Ising model on the ruby lattice, with J₁, J₂, J₃, J₄, J₆ and J₇

The infinite ruby lattice has sites (−1,−1), (2,−1), (1,1), (3,1), (−1,2), (1,3), repeated with periods (5,0) and (0,5), with metric R² = x² + xy + y². Each site has a spin σ = ±1, and H = Σ J σᵢσⱼ, counting each pair once, with couplings labelled by symmetry class.

class | R² | example | pairs per site
1 | 3 | (2,−1) to (1,1) | 1
2 | 4 | (1,1) to (3,1) | 1
3 | 7 | (4,−1) to (1,1) | 1
4 | 9 | (−2,1) to (1,1) | 1
6 | 13 | (1,1) to (4,2) | 2
7 | 19 | (1,−2) to (3,1) | 2

Bound the ground-state energy per site, E₀, for (J₁, J₂, J₃, J₄, J₆, J₇) = (4, 3, 1, 2, −1, 3), (5, 5, 4, 3, −3, −4), (−5, 5, 2, 3, 3, 1), (5, 3, −1, 1, 1, −1) and (−10, 3, −4, 5, 3, 4).

With spatial averages C = ⟨σᵢσⱼ⟩, the energy per site is E = J₁C₁ + J₂C₂ + J₃C₃ + J₄C₄ + 2J₆C₆ + 2J₇C₇. An inequality that holds in every state of a small cluster can be averaged over all the cluster's symmetry images. That makes it a linear constraint on these moments in any configuration, periodic or not. Below, a, b, c, … are the values on a cluster's sites, in order, and brackets give the classes of their pairs. Each step adds a constraint that the last optimum violates, and minimizes E again. The steps were picked from a wider search, with the final certificate known.

For (4, 3, 1, 2, −1, 3), E = 4C₁ + 3C₂ + C₃ + 2C₄ − 2C₆ + 6C₇. Term by term, E ≥ −18 at the moments (C₁, C₂, C₃, C₄, C₆, C₇) = (−1, −1, −1, −1, 1, −1).
On the equilateral triangle a (4,−1), b (−1,2), c (2,4) [all pairs in class 7], ⟨(a+b+c)²⟩ = 3 + 6C₇ ≥ 1, as the sum is odd, so L₁ = 1 + 3C₇ ≥ 0. It was −2 at the last optimum; now linear programming gives E ≥ −14 at (−1, −1, −1, −1, 1, −1/3).
On the triangle a (−2,1), b (1,1), c (−1,2) [ac, bc in class 1; ab in 4], (a+b+c)² ≥ 1 gives L₂ = 1 + 2C₁ + C₄ ≥ 0. It was −2; now E ≥ −10 at (−1, −1, −1, 1, 1, −1/3).
On (1,1), (4,2), (2,4) [bc in 2; ab, ac in 6], (b+c−a)² ≥ 1 gives L₃ = 1 + C₂ − 2C₆ ≥ 0. It was −2; now E ≥ −8 at (−1, −1, −1, 1, 0, −1/3).
On (1,1), (3,1), (1,3) [all pairs in class 2], (a+b+c)² ≥ 1 gives L₄ = 1 + 3C₂ ≥ 0. It was −2; now E ≥ −20/3 at (−1, −1/3, −1, 1, 1/3, −1/3).
On (4,−1), (1,1), (−1,2) [bc in 1; ab in 3; ac in 7], (a+b+c)² ≥ 1 gives L₅ = 1 + C₁ + C₃ + C₇ ≥ 0. It was −4/3; now E ≥ −19/3 at (0, −1/3, −2/3, −1, 1/3, −1/3).
On (1,−2), (−2,1), (1,1) [all pairs in class 4], (a+b+c)² ≥ 1 gives L₆ = 1 + 3C₄ ≥ 0. It was −2; now E ≥ −6 at (−1/3, −1/3, −1/3, −1/3, 1/3, −1/3).
On a (2,−1), b (4,−1), c (1,1), d (3,1), e (−1,2) [ac, bd, ce in 1; ab, cd in 2; ad, bc in 3; ae in 4; de in 6; be in 7], ⟨(a+b+c+d+e)²⟩ = 5 + 6C₁ + 4C₂ + 4C₃ + 2C₄ + 2C₆ + 2C₇ ≥ 1, so L₇ = 2 + 3C₁ + 2C₂ + 2C₃ + C₄ + C₆ + C₇ ≥ 0. It was −2/3; now E ≥ −17/3 at (−1/3, −1/3, 0, −1/3, 1/3, −1/3).
The certificate is E + 17/3 = (11/6)L₁ + (5/4)L₂ + (5/4)L₃ + (1/4)L₄ + (1/12)L₆ + (1/2)L₇, in which no term is negative. From above, a search of periodic cells suggests σ = −1 only at (−1,−8), (2,−6), (1,−4), (3,−4), (−1,−1), (2,−1), (1,1), (1,3), (2,4), (−1,7), (1,8), (1,11), with periods (5,0), (−10,20) (24-site cell). Per cell 16 of 24, 16 of 24, 12 of 24, 16 of 24, 16 of 48 and 32 of 48 pairs are antiparallel, which matches the optimum, so E₀ = −17/3.
Relative to the ordering energy (a uniformly random configuration’s energy minus this one’s), 17/3, the gap went 218%, 147%, 76%, 41%, 18%, 12%, 5.9%, 0, and dropping one constraint reopens it to 65% (L₁), 29% (L₂), 29% (L₃), 8.8% (L₄), 2.9% (L₆) or 5.9% (L₇). For general couplings the multipliers are (4J₇ − J₃)/6 on L₁, (2J₁ − 3J₃)/4 on L₂, (J₃ − 4J₆)/4 on L₃, (4J₂ − 5J₃ + 4J₆)/12 on L₄, (J₃ + 4J₄ − 2J₁)/12 on L₆ and J₃/2 on L₇. Varying J₄ alone, the proof holds for J₄ ≥ 7/4. Below 7/4 the structure is beaten by σ = −1 only where y ≡ 1, 4, 7, 8 mod 10 (12-site cell), with moments (−1, −1/3, 1/3, 1, 1/3, −1/3).

For (5, 5, 4, 3, −3, −4), E = 5C₁ + 5C₂ + 4C₃ + 3C₄ − 6C₆ − 8C₇. With L₁ to L₇, E ≥ −89/5 at (−1/3, −1/15, −1, −1/3, 7/15, 1).
On (2,−1), (1,1), (4,2) [ab in 1; bc in 6; ac in 7], (a+b−c)² ≥ 1 gives L₈ = 1 + C₁ − C₆ − C₇ ≥ 0. It was −4/5; now E ≥ −15 at (1/3, −1/3, −1, −1/3, 1/3, 1).
On (4,−1), (1,1), (2,4) [ab in 3; bc in 6; ac in 7], (a+b−c)² ≥ 1 gives L₉ = 1 + C₃ − C₆ − C₇ ≥ 0. It was −4/3; now E ≥ −35/3 at (−1/3, −1/3, −1/3, −1/3, −1/3, 1).
On a (2,−1), b (4,−1), c (1,1), d (3,1), e (1,3) [ac, bd in 1; ab, cd, ce, de in 2; ad, bc in 3; ae, be in 6], ⟨(a+b+c+d+e)²⟩ = 5 + 4C₁ + 8C₂ + 4C₃ + 4C₆ ≥ 1, so L₁₀ = 1 + C₁ + 2C₂ + C₃ + C₆ ≥ 0. It was −2/3; now E ≥ −11 at (−1/9, −1/3, −1/9, −1/3, −1/9, 1).
The certificate is E + 11 = L₄ + L₆ + 4L₈ + 3L₉ + L₁₀ + (1 − C₇). Take σ = −1 only at (4,−3), (−1,−1), (4,−1), (1,1), (8,1), (−1,2), (−3,4), (2,4), (1,8), with periods (5,5), (−5,10) (18-site cell). Per cell 10 of 18, 12 of 18, 10 of 18, 12 of 18, 20 of 36 and 0 of 36 pairs are antiparallel, which matches the optimum, so E₀ = −11.
Relative to the ordering energy, 11, the gap went 62%, 36%, 6.1%, 0, and dropping one constraint reopens it to 10% (L₄), 15% (L₆), 18% (L₈), 36% (L₉) or 6.1% (L₁₀). The simpler choice of σ = −1 only at (1,−2), (−1,−1), (1,1), (1,3), (2,4), (3,6), with periods (5,0), (−5,10) (12-site cell) has moments (−1/3, −1/3, −1/3, −1/3, 1/3, 1/3), so the certificate's nonzero term is 1 − C₇ = 2/3, and it lies 2/3 above the lower bound.

For (−5, 5, 2, 3, 3, 1), E = −5C₁ + 5C₂ + 2C₃ + 3C₄ + 6C₆ + 2C₇. With L₁ to L₁₀, E ≥ −15 at (1, −1/3, −1/3, −1/3, −1, −1/3).
On the sites of L₃, (a+b+c)² ≥ 1 gives L₁₁ = 1 + C₂ + 2C₆ ≥ 0. It was −4/3; now E ≥ −37/3 at (1, −1/3, −1, −1/3, −1/3, −1/3).
On the sites of L₂, (a+b−c)² ≥ 1 gives L₁₂ = 1 − 2C₁ + C₄ ≥ 0. It was −4/3; now E ≥ −25/3 at (1, −1/3, −1, 1, −1/3, −1/3).
On the sites of L₉, (a+b+c)² ≥ 1 gives L₁₃ = 1 + C₃ + C₆ + C₇ ≥ 0. It was −2/3; now E ≥ −23/3 at (1/3, −1/3, −1/3, −1/3, −1/3, −1/3).
On a (2,−1), b (4,−1), c (1,1), d (4,2), e (1,3) [ac in 1; ab, ce in 2; bc, de in 3; bd in 4; ae, be, cd in 6; ad in 7], ⟨(a+b+c+d+e)²⟩ = 5 + 2C₁ + 4C₂ + 4C₃ + 2C₄ + 6C₆ + 2C₇ ≥ 1, so L₁₄ = 2 + C₁ + 2C₂ + 2C₃ + C₄ + 3C₆ + C₇ ≥ 0. It was −2/3; now E ≥ −67/9 at (5/9, −1/3, −1/3, 1/9, −1/3, −1/3).
The certificate is E + 67/9 = (1/9)L₁ + (5/6)L₄ + (11/6)L₁₁ + (8/3)L₁₂ + (4/3)L₁₃ + (1/3)L₁₄. Take σ = −1 only where x − y ≡ 0, 2, 5, 8, 10, 13, 18, 22, 27 mod 30 (36-site cell). Per cell 8 of 36, 24 of 36, 24 of 36, 16 of 36, 48 of 72 and 48 of 72 pairs are antiparallel, which matches the optimum, so E₀ = −67/9.
Relative to the ordering energy, 67/9, the gap went 101%, 66%, 12%, 3.0%, 0, and dropping one constraint reopens it to 3.0% (L₁), 7.5% (L₄), 33% (L₁₁), 48% (L₁₂), 12% (L₁₃) or 3.0% (L₁₄). As C₁ = 5/9 + (1/9)L₁ − (1/6)L₄ − (1/6)L₁₁ − (1/3)L₁₂ − (2/3)L₁₃ + (1/3)L₁₄, any configuration within ε of E₀ has 5/9 − (1/2)ε ≤ C₁ ≤ 5/9 + ε.

For (5, 3, −1, 1, 1, −1), E = 5C₁ + 3C₂ − C₃ + C₄ + 2C₆ − 2C₇. With L₁ to L₁₄, E ≥ −22/3 at (−1, −1/3, 1, 1, −1/3, 1/3).
On (1,1), (3,1), (−1,2) [ac in 1; ab in 2; bc in 6], (a+b+c)² ≥ 1 gives L₁₅ = 1 + C₁ + C₂ + C₆ ≥ 0. It was −2/3; now E ≥ −20/3 at (−1/3, −1/3, 1, −1/3, −1/3, 1).
On the sites of L₅, (b+c−a)² ≥ 1 gives L₁₆ = 1 + C₁ − C₃ − C₇ ≥ 0. It was −4/3; now E ≥ −14/3 at (−1/3, −1/3, 1/3, −1/3, −1/3, 1/3).
On a (1,−2), b (2,−1), c (4,−1), d (−2,1), e (1,1), f (3,1), g (−1,2), k (1,3), l (−1,4), add these lines, whose means follow the arrows:
  2(ab + be + dg + eg) → 8C₁
  bc + ef + ek + fk + gl → 5C₂
  −(bf + gk) → −2C₃
  ad + ae + de → 3C₄
  ac + bk + ck + dl + fg + fl → 6C₆
  −(af + bl + cg + dk) → −4C₇
Over 2⁹ states the least sum is −8, so L₁₇ = 8 + 8C₁ + 5C₂ − 2C₃ + 3C₄ + 6C₆ − 4C₇ ≥ 0. It was −4/3; now E ≥ −9/2 at (−1/2, −1/3, 1/3, 0, −1/6, 1/6).
The certificate is E + 9/2 = (5/8)L₂ + (1/8)L₄ + (3/4)L₁₀ + (1/2)L₁₅ + (3/2)L₁₆ + (1/8)L₁₇. Take σ = −1 only at (2,−6), (1,−4), (3,−4), (6,−4), (9,−3), (6,−2), (−8,−1), (−3,−1), (−1,−1), (4,−1), (−7,1), (1,1), (6,1), (8,1), (−6,2), (−1,2), (−4,3), (1,3), (11,3), (4,4), (−2,6), (1,6), (3,6), (−4,8), with periods (15,−10), (5,10) (48-site cell). Per cell 36 of 48, 32 of 48, 16 of 48, 24 of 48, 56 of 96 and 40 of 96 pairs are antiparallel, which matches the optimum, so E₀ = −9/2.
Relative to the ordering energy, 9/2, the gap went 63%, 48%, 3.7%, 0, and dropping one constraint reopens it to 5.1% (L₂), 3.7% (L₄), 6.7% (L₁₀), 3.7% (L₁₅), 19% (L₁₆) or 3.7% (L₁₇). As C₆ = −1/6 − (3/8)L₂ − (5/24)L₄ − (1/4)L₁₀ + (1/2)L₁₅ − (1/2)L₁₆ + (1/8)L₁₇, any configuration within ε of E₀ has −1/6 − (5/3)ε ≤ C₆ ≤ −1/6 + ε.

For (−10, 3, −4, 5, 3, 4), E = −10C₁ + 3C₂ − 4C₃ + 5C₄ + 6C₆ + 8C₇. With L₁ to L₁₇, E ≥ −44/3 at (1, −1/3, 1, 1, −1/3, −1/3).
On the sites of L₅, (a−b+c)² ≥ 1 gives L₁₈ = 1 − C₁ − C₃ + C₇ ≥ 0. It was −4/3; now E ≥ −12 at (1/3, −1/3, 1/3, −1/3, −1/3, −1/3).
On a (2,−1), b (4,−1), c (1,1), d (3,1), e (−1,2), f (−1,4), add:
  −(ac + bd + ce) → −3C₁
  ab + ef → 2C₂
  −(bc + cf) → −2C₃
  ae → C₄
  df → C₆
  af + be → 2C₇
Over 2⁶ states the least sum is −3, so L₁₉ = 3 − 3C₁ + 2C₂ − 2C₃ + C₄ + C₆ + 2C₇ ≥ 0. It was −2/3, but (1/3, 1/9, 1/3, −1/3, −5/9, −1/3) still reaches −12.
On a (2,−1), b (4,−1), c (1,1), d (−1,2), e (1,3) [ac, cd in 1; ab, ce in 2; bc, de in 3; ad in 4; ae, be in 6; bd in 7], ⟨(a+b−c+d+e)²⟩ = 5 − 4C₁ + 2C₄ + 4C₆ + 2C₇ ≥ 1, so L₂₀ = 2 − 2C₁ + C₄ + 2C₆ + C₇ ≥ 0. It was −4/9; now E ≥ −11 at (1/3, 0, 1/3, −1/3, −1/3, −1/3).
On the sites of L₁₇, add:
  −(ab + cf + dg + kl) − 2(be + eg) → −8C₁
  2(bc + gl) − fk → 3C₂
  −(bf + ce + el + gk) → −4C₃
  2bg + ad + ae + de → 5C₄
  bk + ck + fg + fl → 4C₆
  af + bl + cg + dk → 4C₇
Over 2⁹ states the least sum is −8, so L₂₁ = 8 − 8C₁ + 3C₂ − 4C₃ + 5C₄ + 4C₆ + 4C₇ ≥ 0. It was −1/3; now E ≥ −292/27 at (11/27, −1/27, 7/27, −5/27, −1/3, −1/3).
The certificate is E + 292/27 = (22/27)L₁ + (4/9)L₁₈ + (2/3)L₁₉ + (14/9)L₂₀ + (5/9)L₂₁. Take σ = +1 only at (−6,−6), (2,−6), (3,−4), (6,−4), (4,−3), (−4,−2), (−6,−1), (−3,−1), (2,−1), (4,−1), (−4,1), (1,1), (3,1), (8,1), (−6,2), (1,3), (−1,4), (2,4), (−4,6), (3,6), (−6,7), (4,7), (−4,8), (1,8), with periods (15,0), (0,15) (54-site cell). Per cell 16 of 54, 28 of 54, 20 of 54, 32 of 54, 72 of 108 and 72 of 108 pairs are antiparallel, which matches the optimum, so E₀ = −292/27.
Relative to the ordering energy, 292/27, the gap went 36%, 11%, 11%, 1.7%, 0, and dropping one constraint reopens it to 8.9% (L₁), 3.9% (L₁₈), 2.7% (L₁₉), 11% (L₂₀) or 1.7% (L₂₁). The simpler choice of σ = −1 only at (−1,−6), (1,−4), (3,−4), (−1,−3), (1,1), (−1,2), (1,3), (−1,4), (1,8), (−1,9), (2,9), (1,11), with periods (5,0), (−10,20) (24-site cell) has moments (1/3, −1/3, 0, −1/3, −1/3, −1/3), so the certificate's nonzero term is L₁₈ = 1/3, and it lies (4/9)·(1/3) = 4/27 above the lower bound.

The searches whose results were kept took 0.9 s.